Free energy of the three-state Potts ferromagnet on the deltoidal trihexagonal lattice with two types of bond

The infinite deltoidal trihexagonal lattice has sites A to F in each cell (x,y). With a bare letter meaning cell 0, the bonds of type 1 are the translates of A–B, A–C, A–F(0,−1), B–D(−1,0), B–E, C–D, C–E(1,−1), D–F and E–F; those of type 2 are the translates of B–E(0,−1), C–E and E–F(−1,0). Each site has one of the colours a, b, c, and δᵢⱼ is 1 for equal colours and 0 otherwise. The Boltzmann weight has a factor 2^δᵢⱼ for each bond of type 1 and 5^δᵢⱼ for each bond of type 2. Z sums these weights on a box of N sites with free boundaries. Bound p = lim (ln Z)/N, which is −βf per site.

Bounds are rounded outwards (lower ones down, upper ones up), and the gaps between them come from the printed numbers.

Give the states a, b, c independent probabilities (3/4, 1/8, 1/8) on A and D; (11/12, 1/24, 1/24) on B, C and F; (168/169, 1/338, 1/338) on E. By Gibbs–Bogoliubov, p is at least any state's entropy plus its mean log weight, here 0.4242 + 1.1537 ln 2 + 0.4557 ln 5, so p ≥ 1.9573.

Order the sites by y, then x, then letter, and write the weight as a product of one factor W per site, which depends on that site and on a few earlier ones, its shield. Summing over the last site turns its W into a number R(shield), and so on backwards, so each site multiplies Z by between min R and max R. Moving a positive factor from some sites in one W to their translates in another leaves p unchanged, and can make R more even. Each site is numbered 0, and its shield 1, 2, … is the first k of its list, but always includes those before the semicolon, with which it interacts.
A: F(0,−1); E(0,−1), E(1,−1), D(−1,0), F(−1,0), E(2,−1), E(−1,0)
B: A, D(−1,0), E(0,−1); F(−1,0), E(1,−1), E(−1,0), E(2,−1)
C: A, E(1,−1); F(−1,0), B, E(2,−1), F(1,−1), E(−1,0)
D: C; E(1,−1), F(−1,0), B, F(1,−1), E(2,−1), E(3,−1)
E: C, B, F(−1,0); D, E(−1,0), E(2,−1), E(1,−1)
F: E, D; E(2,−1), E(1,−1), F(1,−1), E(3,−1), F(2,−1)
Shield states are listed up to permuting the colours.

With nothing moved, only the sites that interact with site 0 matter.
A: W = 2^δ₀₁, and R = 2 + 2 = 4 always.
B: W = 2^(δ₀₁ + δ₀₂) · 5^δ₀₃, so R(aaa) = 20 + 2 = 22, R(aab) = 4 + 5 + 1 = 10, R(aba) = R(abb) = 10 + 2 + 1 = 13, R(abc) = 2×2 + 5 = 9.
C: W = 2^(δ₀₁ + δ₀₂), so R(aa) = 4 + 2 = 6, R(ab) = 2×2 + 1 = 5.
D: W = 2^δ₀₁, and R = 2 + 2 = 4 always.
E: W = 2^δ₀₂ · 5^(δ₀₁ + δ₀₃), so R(aaa) = 50 + 2 = 52, R(aab) = R(abb) = 10 + 5 + 1 = 16, R(aba) = 25 + 2 + 1 = 28, R(abc) = 2×5 + 2 = 12.
F: W = 2^(δ₀₁ + δ₀₂), so R(aa) = 4 + 2 = 6, R(ab) = 2×2 + 1 = 5.
Hence 4 × 9 × 5 × 4 × 12 × 5 ≤ e^(6p) ≤ 4 × 22 × 6 × 4 × 52 × 6, and 1.778 ≤ p ≤ 2.234.

At k = 2, move factors from 1,3 of B to 0,2 of A and 2,3 of B to 0,2 of D.
A: W = 2^δ₀₁ · (3/2)^δ₀₂, so R(aa) = 3 + 2 = 5, R(ab) = 2 + 3/2 + 1 = 9/2.
B: W = 2^(δ₀₁ + δ₀₂) · 5^δ₀₃ · (2/3)^(δ₁₃ + δ₂₃), so R(aaa) = 80/9 + 2×4/9 = 88/9, R(aab) = 4 + 5 + 1 = 10, R(aba) = R(abb) = 20/3 + 4/3 + 2/3 = 26/3, R(abc) = 2×2 + 5 = 9.
C: W = 2^(δ₀₁ + δ₀₂), so R(aa) = 4 + 2 = 6, R(ab) = 2×2 + 1 = 5.
D: W = 2^δ₀₁ · (3/2)^δ₀₂, so R(aa) = 3 + 2 = 5, R(ab) = 2 + 3/2 + 1 = 9/2.
E: W = 2^δ₀₂ · 5^(δ₀₁ + δ₀₃), so R(aaa) = 50 + 2 = 52, R(aab) = R(abb) = 10 + 5 + 1 = 16, R(aba) = 25 + 2 + 1 = 28, R(abc) = 2×5 + 2 = 12.
F: W = 2^(δ₀₁ + δ₀₂), so R(aa) = 4 + 2 = 6, R(ab) = 2×2 + 1 = 5.
Hence 9/2 × 26/3 × 5 × 9/2 × 12 × 5 ≤ e^(6p) ≤ 5 × 10 × 6 × 5 × 52 × 6, and 1.811 ≤ p ≤ 2.177.

At k = 3, move factors from 1,3 of B to 0,2 of A; 2,3 of B to 0,2 of D; 1,2 of C to 0,3 of A; 2,3 of C to 3,0 of F; 1,2 of D to 0,2 of C and 1,3 of E to 0,3 of C.
A: W = 2^δ₀₁ · (3/2)^δ₀₂ · (5/4)^δ₀₃, so R(aaa) = 15/4 + 2 = 23/4, R(aab) = 3 + 5/4 + 1 = 21/4, R(aba) = 5/2 + 3/2 + 1 = 5, R(abb) = 2 + 15/8 + 1 = 39/8, R(abc) = 2 + 3/2 + 5/4 = 19/4.
B: W = 2^(δ₀₁ + δ₀₂) · 5^δ₀₃ · (2/3)^(δ₁₃ + δ₂₃), so R(aaa) = 80/9 + 2×4/9 = 88/9, R(aab) = 4 + 5 + 1 = 10, R(aba) = R(abb) = 20/3 + 4/3 + 2/3 = 26/3, R(abc) = 2×2 + 5 = 9.
C: W = 2^(δ₀₁ + δ₀₂) · (4/5)^δ₁₂ · (3/4)^δ₂₃ · (8/7)^δ₀₂ · (5/2)^δ₀₃, so R(aaa) = 48/7 + 2×3/5 = 282/35, R(aab) = 128/35 + 2 + 4/5 = 226/35, R(aba) = 5 + 16/7 + 1 = 58/7, R(abb) = 3/2 + 30/7 + 3/4 = 183/28, R(abc) = 2 + 16/7 + 5/2 = 95/14.
D: W = 2^δ₀₁ · (3/2)^δ₀₂ · (7/8)^δ₁₂, so R(aaa) = R(aab) = 21/8 + 2×7/8 = 35/8, R(aba) = R(abb) = R(abc) = 2 + 3/2 + 1 = 9/2.
E: W = 2^δ₀₂ · 5^(δ₀₁ + δ₀₃) · (2/5)^δ₁₃, so R(aaa) = 20 + 2×2/5 = 104/5, R(aab) = R(abb) = 10 + 5 + 1 = 16, R(aba) = 10 + 4/5 + 2/5 = 56/5, R(abc) = 2×5 + 2 = 12.
F: W = 2^(δ₀₁ + δ₀₂) · (4/3)^δ₀₃, so R(aaa) = 16/3 + 2 = 22/3, R(aab) = 4 + 4/3 + 1 = 19/3, R(aba) = R(abb) = 8/3 + 2 + 1 = 17/3, R(abc) = 2×2 + 4/3 = 16/3.
Hence 19/4 × 26/3 × 226/35 × 35/8 × 56/5 × 16/3 ≤ e^(6p) ≤ 23/4 × 10 × 58/7 × 9/2 × 104/5 × 22/3, and 1.858 ≤ p ≤ 2.117.

Next, arbitrary moved factors are optimized for each side separately, the lower one by a local search. The upper bound is then the Markov entropy decomposition, which replaces the entropy per site by that of a site given its shield. Gaps are relative to Δ = p − 1.7134, the gain over uniformly random states, which is 0.273 at the midpoint of the best bounds.
k | shield states | p ≥ | p ≤ | gap/Δ | time
1 | 16 | 1.969 | 2.234 | 97% | 0.2 s
2 | 18 | 1.970 | 2.163 | 71% | 0.2 s
3 | 30 | 1.972 | 2.087 | 42% | 0.2 s
4 | 84 | 1.972 | 2.036 | 23% | 0.4 s
5 | 246 | 1.974 | 2.011 | 14% | 0.7 s
6 | 732 | 1.974 | 2.004 | 11% | 5 s
7 | 2,190 | 1.976 | 1.996 | 7.3% | 4 s

The Bethe approximation, 1.9779, is not excluded by the bounds. At k = 5, the upper bound is 2.234 with nothing moved, no better with one-site factors, 2.015 with pairs, 2.013 with triples and 2.011 with four-site factors, as with all factors.

The local distribution that attains the k = 7 upper bound has, uncertified, ⟨δᵢⱼ⟩ = 0.665 on type 1 and ⟨δᵢⱼ⟩ = 0.809 on type 2, against 0.769 and 0.911 in the product state. With the weight 5^(δᵢⱼ) changed to w^(δᵢⱼ), the bounds on p are these.
w | product state ≥ | k = 5 ≥ | k = 5 ≤
2 | 1.575 | 1.677 | 1.692
3 | 1.731 | 1.789 | 1.819
4 | 1.856 | 1.889 | 1.923
5 | 1.957 | 1.974 | 2.011
6 | 2.041 | 2.054 | 2.087
8 | 2.177 | 2.185 | 2.212
15 | 2.480 | 2.484 | 2.501